Three-index conditions on a few orbitals: thiazole (C₃H₃NS) with C1–H1 at 1.8 Å, (8e, 8o)

The model geometry is planar Cs, with these bond lengths in Å: C1–C2 1.36; C1–N 1.35; C2–S 1.72; C3–S 1.74; C3–N 1.28; C1–H1 1.07; C2–H2 1.07; C3–H3 1.07. Angles: N–C1–C2 115°, S–C2–C1 110°, H1–C1–C2 126°, H2–C2–C1 129°, H3–C3–N 124°. From there C1–H1 is set to 1.8 Å, the pieces moving rigidly. H is the Coulomb Hamiltonian of 8 electrons in the 8 natural orbitals of a ¹A′ CASSCF/6-31G solution, with 18 inner orbitals (16 a′, 2 a″) kept full. This finite model is defined by its integrals in double precision, and its lower bounds say nothing about the continuum.

Orbitals (Cs labels; main atomic weights):
1 (a′): σ(C3–H3); H3 1s 42%, C3 2p 38%
2 (a″): π(C–N); N 2p 45%, C1 2p 31%
3 (a″): π(C1–C2, C3–N); C2 2p 39%, C3 2p 30%, C1 2p 20%
4 (a′): σ(C1–H1); H1 1s 48%, C1 2p 37%
5 (a′): σ*(C1–H1); H1 1s 52%, C1 2p 31%
6 (a″): π*(C–C, C–S, C–N); C2 2p 35%, C3 2p 28%, C1 2p 18%
7 (a″): π*(C–C, C–N); N 2p 37%, C1 2p 31%, C3 2p 21%
8 (a′): σ*(C3–H3); H3 1s 56%, C3 2p 21%

The determinant Φ with occupations |22220000⟩ lies at −567.0206 hartree. E is H's lowest singlet eigenvalue, in millihartree (mEh) from there, and −E will be called the correlation energy. On which orbitals must T1 and T2′ be imposed to mend the DQG lower bound?

Energy bounds are rounded outwards (lower ones down, upper ones up). The gaps and percentages that follow come from the printed numbers.

⟨H⟩ is linear in the one- and two-electron density matrices (the moments), so its minimum under conditions that every state obeys is a lower bound, here certified in interval arithmetic. The minimizing moments are called the optimum. With annihilators a, occupations n = a†a and their total N, ⟨B†B⟩ ≥ 0 for any linear combination B of monomials aa (D), a†a† (Q) or a†a (G). For aaa (T1) or a†aa (T2), the three-electron terms cancel in ⟨B†B + BB†⟩ ≥ 0. T2′ is ⟨B†B + CC†⟩ ≥ 0, where C is of type a†aa and B adds single annihilators to it. The moments are spin-invariant, and obey the sum rules ⟨X(N − 8)⟩ = ⟨XS_z⟩ = 0 for X = 1 or a†a.

Full CI (900 ¹A′ functions) gives a state Ψ with the leading weights |22220000⟩ 0.841, |22202000⟩ 0.060, |21120110⟩ 0.028, |22020200⟩ 0.027, |20220020⟩ 0.0097, |02220002⟩ 0.0066 and occupations 1.982, 1.932, 1.891, 1.859, 0.141, 0.106, 0.072, 0.018. Ψ proves E ≤ −129.414 and is numerically exact, so a lower bound's gap to that is its own slack. DQG gives E ≥ −141.14 in 0.2 s, a gap of 11.726 mEh, or 9.1% of the correlation energy.

Restricted to k orbitals, T1 and T2′ are matrices with one row for each operator, or k(2k² − k + 1) spin-adapted rows. The DQG optimum, with (uncertified) occupations 1.979, 1.921, 1.881, 1.854, 0.147, 0.116, 0.080, 0.020, violates them by over 10⁻⁵ on 19 of the 28 pairs, 56 of the 56 triples and 70 of the 70 quadruples of orbitals. An eigenvalue is the least value of a condition's mean square over B with coefficients of norm 1. Each line below adds the conditions on one of the most violated sets to DQG, or on all sets of a size at once, as separate matrices.
orbitals | rows | lowest eigenvalue | E ≥ | DQG gap closed
{2,7} | 14 | −0.0086 | −140.77 | 3.2%
{3,6} | 14 | −0.0078 | −140.91 | 2.0%
{2,6,7} | 48 | −0.010 | −140.38 | 6.5%
{3,6,7} | 48 | −0.0098 | −140.48 | 5.6%
{2,3,7} | 48 | −0.0097 | −140.48 | 5.6%
{2,3,6,7} | 116 | −0.014 | −138.71 | 21%
{2,5,6,7} | 116 | −0.011 | −140.05 | 9.3%
{2,4,6,7} | 116 | −0.011 | −140.03 | 9.5%
{2,3,5,7} | 116 | −0.010 | −140.14 | 8.5%
all pairs | 392 | – | −140.27 | 7.4%
all triples | 2688 | – | −138.92 | 19%
all quadruples | 8120 | – | −135.97 | 44%

Now grow the best of those quadruples, 2 [π(C–N)], 3 [π(C1–C2, C3–N)], 6 [π*(C–C, C–S, C–N)] and 7 [π*(C–C, C–N)], by adding each time the orbital that exposes the lowest eigenvalue. The DQG optimum violates T1 on the set. Take B₁ = a₇↓a₃↑a₂↑ and B₂ = a₇↑a₃↑a₂↓ (braces are anticommutators).
rounded mean of | Ψ | DQG
{B₁†, B₁} = n₂↑n₃↑n₇↓ + (1−n₂↑)(1−n₃↑)(1−n₇↓) = 1 − n₂↑ − n₃↑ − n₇↓ + n₂↑n₃↑ + n₂↑n₇↓ + n₃↑n₇↓ | 0.005 | 0.001
{B₂†, B₂} = n₂↓n₃↑n₇↑ + (1−n₂↓)(1−n₃↑)(1−n₇↑) | 0.010 | 0.000
{B₁†, B₂} = [n₃↑ + (1−n₃↑)]a†₂↑a†₇↓a₇↑a₂↓ = a†₂↑a†₇↓a₇↑a₂↓ | 0.005 | 0.006
In the last column B₂ has a mean square of about zero, which by Cauchy–Schwarz leaves no room for such a cross term. For B = B₁ − B₂, ⟨B†B + BB†⟩ = 0.001 + 0.000 − 2×0.006 = −0.011, against 0.005 in Ψ.
The DQG optimum violates T2′ on the set. Take B₁ = a†₇↓a₇↑a₆↑ and B₂ = a†₂↓a₆↑a₂↑.
rounded mean of | Ψ | DQG
{B₁†, B₁} = n₆↑n₇↑(1−n₇↓) + (1−n₆↑)(1−n₇↑)n₇↓ = n₇↓ + n₆↑n₇↑ − n₆↑n₇↓ − n₇↑n₇↓ | 0.005 | 0.001
{B₂†, B₂} = n₂↑(1−n₂↓)n₆↑ + (1−n₂↑)n₂↓(1−n₆↑) | 0.010 | 0.000
{B₁†, B₂} = −[n₆↑ + (1−n₆↑)]a†₂↓a†₇↑a₇↓a₂↑ = −a†₂↓a†₇↑a₇↓a₂↑ | −0.005 | −0.006
In the last column B₂ has a mean square of about zero, which by Cauchy–Schwarz leaves no room for such a cross term. For B = B₁ + B₂, ⟨B†B + BB†⟩ = 0.001 + 0.000 − 2×0.006 = −0.011, against 0.005 in Ψ. With 116 rows on {2,3,6,7} (0.3 s), E ≥ −138.71: 21% of the DQG gap is closed.

Adding orbital 1, 4, 5 or 8 would expose an eigenvalue of −0.0042, −0.0067, −0.0059 or −0.0046, so 4 [σ(C1–H1)] is next. The previous optimum violates T1 on the enlarged set. Take B₁ = a₄↓a₄↑a₂↑, B₂ = a₆↓a₆↑a₂↑, B₃ = a₇↓a₇↑a₂↑ and B₄ = a₇↓a₆↑a₂↑.
rounded mean of | Ψ | optimum
{B₁†, B₁} = n₂↑n₄↑n₄↓ + (1−n₂↑)(1−n₄↑)(1−n₄↓) = 1 − n₂↑ − n₄↑ − n₄↓ + n₂↑n₄↑ + n₂↑n₄↓ + n₄↑n₄↓ | 0.8981 | 0.9074
{B₂†, B₂} = n₂↑n₆↑n₆↓ + (1−n₂↑)(1−n₆↑)(1−n₆↓) | 0.0412 | 0.0459
{B₃†, B₃} = n₂↑n₇↑n₇↓ + (1−n₂↑)(1−n₇↑)(1−n₇↓) | 0.0095 | 0.0092
{B₄†, B₄} = n₂↑n₆↑n₇↓ + (1−n₂↑)(1−n₆↑)(1−n₇↓) | 0.0091 | 0.0067
{B₁†, B₂} = [n₂↑ + (1−n₂↑)]a†₄↑a†₄↓a₆↓a₆↑ = a†₄↑a†₄↓a₆↓a₆↑ | −0.0036 | 0.0206
{B₁†, B₃} = [n₂↑ + (1−n₂↑)]a†₄↑a†₄↓a₇↓a₇↑ = a†₄↑a†₄↓a₇↓a₇↑ | −0.0066 | −0.0358
{B₁†, B₄} = [n₂↑ + (1−n₂↑)]a†₄↑a†₄↓a₇↓a₆↑ = a†₄↑a†₄↓a₇↓a₆↑ | −0.0049 | −0.0261
{B₂†, B₃} = [n₂↑ + (1−n₂↑)]a†₆↑a†₆↓a₇↓a₇↑ = a†₆↑a†₆↓a₇↓a₇↑ | 0.0167 | 0.0178
{B₂†, B₄} = [n₂↑n₆↑ − (1−n₂↑)(1−n₆↑)]a†₆↓a₇↓ = −(1 − n₂↑ − n₆↑)a†₆↓a₇↓ | 0.0049 | 0.0072
{B₃†, B₄} = [n₂↑n₇↓ − (1−n₂↑)(1−n₇↓)]a†₇↑a₆↑ = −(1 − n₂↑ − n₇↓)a†₇↑a₆↑ | −0.0009 | −0.0001
For B = B₁ − 5B₂ + 10B₃ + 6B₄, the last column gives ⟨B†B + BB†⟩ = 0.9074 + 25×0.0459 + 100×0.0092 + 36×0.0067 − 10×0.0206 − 20×0.0358 − 12×0.0261 − 100×0.0178 − 60×0.0072 − 120×0.0001 = −0.2431, against 0.9789 in Ψ.
The previous optimum violates T2′ on the enlarged set. Take B₁ = n₄↑a₇↑, B₂ = n₄↓a₇↑ and B₃ = a†₄↓a₇↓a₄↑.
rounded mean of | Ψ | optimum
{B₁†, B₁} = n₄↑n₇↑ + n₄↑(1−n₇↑) = n₄↑ | 0.9296 | 0.9272
{B₂†, B₂} = n₄↓n₇↑ + n₄↓(1−n₇↑) | 0.9296 | 0.9272
{B₃†, B₃} = n₄↑(1−n₄↓)n₇↓ + (1−n₄↑)n₄↓(1−n₇↓) | 0.0040 | −0.0010
{B₁†, B₂} = n₄↑n₄↓n₇↑ + n₄↑n₄↓(1−n₇↑) = n₄↑n₄↓ | 0.9254 | 0.9258
{B₁†, B₃} = −a†₄↓a₇↓a₄↑a†₄↑a†₇↑a₄↑ = a†₄↓a†₇↑a₇↓a₄↑ | 0.0002 | 0.0024
{B₂†, B₃} = −a†₄↓a†₇↑a₄↓a†₄↓a₇↓a₄↑ = −a†₄↓a†₇↑a₇↓a₄↑ | −0.0002 | −0.0024
The last column's −0.0010 for B₃ is already impossible, and the cross terms make it worse. For B = B₁ − B₂ − B₃, ⟨B†B + BB†⟩ = 0.9272 + 0.9272 − 0.0010 − 2×0.9258 − 2×0.0024 − 2×0.0024 = −0.0078, against 0.0116 in Ψ. With 230 rows on {2,3,4,6,7} (0.4 s), E ≥ −138.06: 26% of the DQG gap is closed.

Adding orbital 1, 5 or 8 would expose an eigenvalue of −0.0062, −0.022 or −0.0073, so 5 [σ*(C1–H1)] is next. The previous optimum violates T1 on the enlarged set. Take B₁ = a₆↑a₃↑a₂↑ and B₂ = a₅↑a₄↑a₂↑.
rounded mean of | Ψ | optimum
{B₁†, B₁} = n₂↑n₃↑n₆↑ + (1−n₂↑)(1−n₃↑)(1−n₆↑) = 1 − n₂↑ − n₃↑ − n₆↑ + n₂↑n₃↑ + n₂↑n₆↑ + n₃↑n₆↑ | 0.0015 | 0.0000
{B₂†, B₂} = n₂↑n₄↑n₅↑ + (1−n₂↑)(1−n₄↑)(1−n₅↑) | 0.0012 | −0.0003
{B₁†, B₂} = [n₂↑ + (1−n₂↑)]a†₃↑a†₆↑a₅↑a₄↑ = a†₃↑a†₆↑a₅↑a₄↑ | 0.0004 | −0.0016
The last column's −0.0003 for B₂ is already impossible, and the cross term makes it worse. For B = B₁ + B₂, ⟨B†B + BB†⟩ = 0.0000 − 0.0003 − 2×0.0016 = −0.0035, against 0.0035 in Ψ.
The previous optimum violates T2′ on the enlarged set. Take B₁ = a†₃↓a₇↑a₄↑ and B₂ = a†₄↓a₅↑a₄↑.
rounded mean of | Ψ | optimum
{B₁†, B₁} = (1−n₃↓)n₄↑n₇↑ + n₃↓(1−n₄↑)(1−n₇↑) = n₃↓ − n₃↓n₄↑ − n₃↓n₇↑ + n₄↑n₇↑ | 0.0720 | 0.0652
{B₂†, B₂} = n₄↑(1−n₄↓)n₅↑ + (1−n₄↑)n₄↓(1−n₅↑) | 0.0040 | 0.0004
{B₁†, B₂} = −[n₄↑ + (1−n₄↑)]a†₄↓a†₇↑a₅↑a₃↓ = −a†₄↓a†₇↑a₅↑a₃↓ | −0.0077 | −0.0144
In the last column the cross term's size exceeds the Cauchy–Schwarz limit √(0.0652×0.0004) = 0.0051. For B = B₁ + 3B₂, ⟨B†B + BB†⟩ = 0.0652 + 9×0.0004 − 6×0.0144 = −0.0176, against 0.0618 in Ψ. With 402 rows on {2,3,4,5,6,7} (0.7 s), E ≥ −133.89: 62% of the DQG gap is closed.

Adding orbital 1 or 8 would expose an eigenvalue of −0.011 or −0.0091, so 1 [σ(C3–H3)] is next. With 644 rows on {1,2,3,4,5,6,7} (1.6 s), E ≥ −132.51: 74% of the DQG gap is closed.

Orbital 8 [σ*(C3–H3)] comes last. With 968 rows on {1,2,3,4,5,6,7,8} (4.4 s), E ≥ −129.769: 97% of the DQG gap is closed, and 0.355 mEh (0.27% of the correlation energy) is left.

Leaving one orbital out loses part of the full gain, from DQG to T1 and T2′ on all orbitals:
orbital | occupation in Ψ | E ≥ | share of the full gain lost
1 [σ(C3–H3)] | 1.982 | −132.96 | 28%
2 [π(C–N)] | 1.932 | −135.82 | 53%
3 [π(C1–C2, C3–N)] | 1.891 | −135.97 | 55%
4 [σ(C1–H1)] | 1.859 | −134.11 | 38%
5 [σ*(C1–H1)] | 0.141 | −134.08 | 38%
6 [π*(C–C, C–S, C–N)] | 0.106 | −135.99 | 55%
7 [π*(C–C, C–N)] | 0.072 | −136.32 | 58%
8 [σ*(C3–H3)] | 0.018 | −132.51 | 24%

So 6 of the 8 orbitals, with 42% of the rows, bring 64% of what all 8 gain.